Spin-polarized electrons in the n = 1 Landau level at ν = 1/4 with Coulomb repulsion: bounds in the thermodynamic limit

Spin-polarized electrons are restricted to the n = 1 Landau level of the infinite plane, at filling ν = 1/4. In units of the magnetic length ℓ and e²/ℓ, the potential's Fourier transform is 2πf(q)/q with f = 1, the level's form factor is F(q) exp(−q²/4) with F = 1 − (1/2) q², and a uniform background cancels the q = 0 term. Bound e, the least energy per particle of a translation-invariant state.

Bounds are rounded outwards (lower ones down, upper ones up). Gaps come from the printed numbers.

A full level has the exchange energy −X, with X = ½∫ f F² exp(−q²/2) dq ≈ 0.47000 (rounded up), and uniform Hartree–Fock has e₀ = −νX ≈ −0.1175. Fourier components b_G of the local filling add Σ b_G² U(G)/(2ν), where U is the direct minus the exchange potential. These periodic states (the crystals are triangular), averaged over translations, bound e from above. Each shows its first shells with |b_G| > 0.002, with U at the unrounded G, and r collects the other shells and the rounding.
Stripes of wave number 1.2, G ≈ 1.20, 2.40, 3.60: e₀ + 2·[2·0.225²·(−0.513) + 2·0.159²·(−0.412) + 2·0.075²·(−0.325) + r] ≤ −0.274, with r ≈ −0.002.
Electron crystal, G ≈ 1.35, 2.33, 2.69: e₀ + 2·[6·0.159²·(−0.514) + 6·0.064²·(−0.414) + 6·0.041²·(−0.401) + r] ≤ −0.3025, with r ≈ −0.00036.
Two-electron bubbles, G ≈ 0.95, 1.65, 1.90: e₀ + 2·[6·0.154²·(−0.423) + 6·0.041²·(−0.475) + 6·0.009²·(−0.442) + r] ≤ −0.273, with r ≈ −0.013.
Three-electron bubbles, G ≈ 0.78, 1.35, 1.56: e₀ + 2·[6·0.153²·(−0.232) + 6·0.037²·(−0.514) + 6·0.005²·(−0.489) + r] ≤ −0.218, with r ≈ −0.0138.

The pair projector on relative angular momentum m has the Fourier transform 4π L_m(q²) exp(−q²/2), with Laguerre's L_m. A positive-definite interaction costs at least its Hartree energy less its self-energy, which for that projector is ν − (−1)^m per particle. Pairs with even m don't occur, so their energies can be changed freely, and the others can be lowered. So add any pair energies w_m with w_m ≤ 0 for odd m and P(q) = f F² + 2q Σ w_m L_m(q²) ≥ 0 for q ≥ 0. Then e ≥ −X − (3/4) Σ_even w_m + (5/4) Σ_odd w_m.
With w₀, …, w₄ = −0.127, −0.017, −0.105, −0.017, 0, Σ w_m L_m(x) = −0.266 + 0.278 x − 0.156 x²/2! + 0.017 x³/3!, at x = q². An exact root count shows P ≥ 0, with local minima of 0.0019 at q ≈ 1.41 and 0.039 at q ≈ 2.78. So e ≥ −0.47 + (−3/4)·(−0.232) + (5/4)·(−0.034) ≥ −0.3385.
With w₀, …, w₆ = −0.1599, −0.0349, −0.1184, −0.0239, −0.0046, 0, 0.0008, Σ w_m L_m(x) = −0.3409 + 0.357 x − 0.2057 x²/2! + 0.0263 x³/3! + 0.0074 x⁴/4! − 0.0048 x⁵/5! + 0.0008 x⁶/6!, at x = q². An exact root count shows P ≥ 0, with local minima of 0.00040 at q ≈ 1.37, 0.0044 at q ≈ 2.56 and 0.076 at q ≈ 3.91. So e ≥ −0.47 + (−3/4)·(−0.2821) + (5/4)·(−0.0588) ≥ −0.3320.

The table gives the best such bound, with w_m to six places, as more m are used, so its rows are separate certificates that can beat the more coarsely rounded working above. It also describes the dual optimum (uncertified): the rings where P = 0, which carry all its structure factor, and its pairs per particle in each channel, which would be 1/2 without correlations.
m ≤ | e ≥ | gap | first rings, q | pairs, m = 1, 3, … | time
0 | −0.4700 | 91% | – | – | 50 ms
2 | −0.4700 | 91% | – | – | 0.1 s
4 | −0.3375 | 19% | 1.41, 2.83 | 0, 0 | 0.1 s
6 | −0.3317 | 16% | 1.37, 2.57, 3.94 | 0, 0, 3×10⁻⁵ | 0.3 s
8 | −0.3317 | 16% | 1.37, 2.57, 3.94 | 0, 0, 1×10⁻⁵, 3.66 | 0.3 s
12 | −0.3312 | 16% | 1.36, 2.50, 3.27 | 0, 0, 0.17, 3.01 | 0.2 s
20 | −0.3307 | 15% | 1.35, 2.28, 2.68 | 0, 0, 0.30, 2.63 | 0.7 s
32 | −0.3306 | 15% | 1.35, 2.20, 2.59 | 0, 0, 0.32, 2.58 | 1 s
So −0.3306 ≤ e ≤ −0.3025, with the lower bound from the row m ≤ 32, whose own certificate isn't printed. Gaps are shares of e₀ − (−0.3025) = 0.185, and include the trial state's error.

Other fillings, with m ≤ 20:
ν | e ≥ | e ≤ | best state tried
1/6 | −0.2883 | −0.2745 | electron crystal
1/3 | −0.3545 | −0.3164 | electron crystal
2/5 | −0.3691 | −0.3322 | two-electron bubbles
1/2 | −0.3896 | −0.3533 | two-electron bubbles